Lower bounds from spin-reflection positivity for an acyclic C₁₁H₁₃ non-Kekulé triradical in the Pariser–Parr–Pople model

The molecule is C₁₁H₁₃, with the SMILES [CH2]C=C(C([CH2])=C)C([CH2])=CC=C. Its 11 carbons, numbered in that order, have one π orbital each, and the 10 bonds are 1–2–3–4–5, 7–8, 9–10–11, 3–7, 4–6 and 7–9. The Hamiltonian is H = −t Σ hᵢⱼ + U Σ nᵢ↑nᵢ↓ + Σ Vᵢⱼ(nᵢ − 1)(nⱼ − 1), where hᵢⱼ = Σσ (c†ᵢσ cⱼσ + h.c.) hops along a bond. Here t = 2.4 eV and U = 11.26 eV. The geometry is idealized as flat, with bonds of 1.4 Å and 120° angles; 1–2–3–7, 2–3–4–6, 2–3–7–8, 3–7–9–10 and 7–9–10–11 are trans. The last sum has each pair of atoms once. At r Å apart, Vᵢⱼ is Ohno's form U/√(1 + (Ur/14.4)²) rounded to 0.01 eV, which at the shortest distances gives 7.59 eV at 1.40 Å, 5.25 eV at 2.425 Å and 4.68 eV at 2.80 Å.

E(M) is the lowest energy of this finite lattice model with 11 π electrons and Sᶻ = M, that is, with total spin at least M. We certify these energies and the spin gap.

Bounds are rounded outwards (lower ones down, upper ones up), unless marked ≈. Differences and percentages come from the printed numbers, and errors marked < are rounded up.

Atoms 1, 3, 5, 6, 8, 9 and 11 form one sublattice, against four in the other, and we start from half the difference, M = 3/2. Exchange particles and holes for the down spins, with a sign on one sublattice. A state becomes a 330×330 matrix W, indexed by the occupations a of seven up electrons and b of seven down holes. H acts as L(W) = TW + WT + D∘W, where T is the spinless hopping, ∘ multiplies entries, and D(a, b) = ½Σᵢⱼ Vᵢⱼ(aᵢ − bᵢ)(aⱼ − bⱼ) with Vᵢᵢ = 11.26 eV. Moving one electron from atom 1 to 2 costs D = 11.26 − 7.59 = 3.67 eV. The matrix V has no eigenvalue below 1.73 eV, so the cross term −a·Vb is minus a Gram matrix.

Replacing a Hermitian W by |W| can't raise that term and changes no other, so some lowest state has W₀ ⪰ 0 (Lieb). If W ≻ 0 and L(W) ⪰ eW, then E(3/2) tr(W₀W) = tr(W₀L(W)) ≥ e tr(W₀W). This matrix form of Barta's bound needs only 330×330 factorizations for 108,900 amplitudes. The Hückel levels are ±5.301, ±3.909, ±2.908, ±2.400 and 0 (three times) eV. W = 1 has L(W) = 2T, so the lowest seven give e ≈ 2×(−14.518) = −29.036 eV. The best determinant found gives −19.62728 eV and a converged Lanczos vector −20.65763 eV. Errors below are measured from the latter, as shares of the correlation energy between the two, 1.03035 eV.

The matrix exp(−βT) is a projected spin-density-wave state, and multiplying its entries by exp(−gD), a Jastrow factor, keeps it positive (β and g are in 1/eV). With tr W² = 1 and δ = 10⁻⁷ added to the diagonal, the largest e and the Rayleigh quotient bracket E(3/2) (a dash is below −100):

β | g = 0 | g = 0.02 | g = 0.05 | g = 0.07 | g = 0.1
0.3 | [−29.3, −17.8] | [−22.9, −17.6] | [−22.3, −17.0] | [−22.6, −16.6] | [−23.0, −15.8]
0.5 | [–, −19.1] | [−65, −19.3] | [−24.3, −19.4] | [−21.62, −19.2] | [−22.0, −18.8]
0.7 | [–, −19.2] | [–, −19.70] | [−37, −20.06] | [−23.9, −20.13] | [−22.2, −19.99]
1.5 | [–, −18.8] | [–, −19.4] | [−60, −20.11] | [−44, −20.37] | [−33, −20.50]
3 | [–, −18.6] | [–, −19.3] | [−100, −20.04] | [−97, −20.32] | [−97, −20.48]
10 | [–, −18.6] | [–, −19.3] | [–, −20.04] | [–, −20.32] | [–, −20.48]

The best lower bound here, at β = 0.5 and g = 0.07, errs by 93%, and the best upper bound, at β = 1.5 and g = 0.1, by 15%. The latter state's own lower bound is worse than that of W = 1. Lanczos vectors grown from W = 1 needn't be positive, so δ is tuned for their lower bounds.

steps | least eigenvalue of W | δ | E(3/2) ≥ | error | E(3/2) ≤ | error
4 | −0.04 | 0.1 | −23.97 | 321% | −16.526 | 401%
8 | −0.02 | 0.1 | −22.13 | 143% | −20.213 | 43%
12 | −0.007 | 0.1 | −23.67 | 292% | −20.646 | 1.1%
16 | −0.0009 | 0.01 | −23.09 | 236% | −20.65712 | 0.049%
24 | −2×10⁻⁵ | 3×10⁻⁴ | −21.19 | 52% | −20.65763 | <0.0010%
32 | −2×10⁻⁶ | 10⁻⁵ | −20.692 | 3.3% | −20.65763 | <0.0010%

After 87 Lanczos steps, W's eigenvalues begin 0.937, 0.174, 0.159, 0.133 and 0.117, and four of the 330 are below 10⁻⁷. With δ = 10⁻⁹ it proves −20.65765 ≤ E(3/2) ≤ −20.65763 eV, in 1.3 s. Other sectors go the same way.

M | size of W | free electrons | E(M) ≥ | E(M) ≤ | E(M) − E(M − 1)
1/2 | 462 | −29.036 | −20.6577 | −20.6576 | –
3/2 | 330 | −29.036 | −20.6577 | −20.6576 | [−0.0001, 0.0001]
5/2 | 165 | −24.236 | −16.9358 | −16.9357 | [3.7218, 3.7220]
7/2 | 55 | −18.420 | −12.7628 | −12.7627 | [4.1729, 4.1731]
9/2 | 11 | −10.602 | −7.3047 | −7.3046 | [5.4580, 5.4582]
11/2 | 1 | 0.000 | 0.0000 | 0.0000 | [7.3046, 7.3047]

So E(3/2) belongs to a quartet, no state lies more than 0.0001 eV below it, and the lowest state of higher spin is 3.7218 to 3.7220 eV above it, against 4.800 eV for free electrons.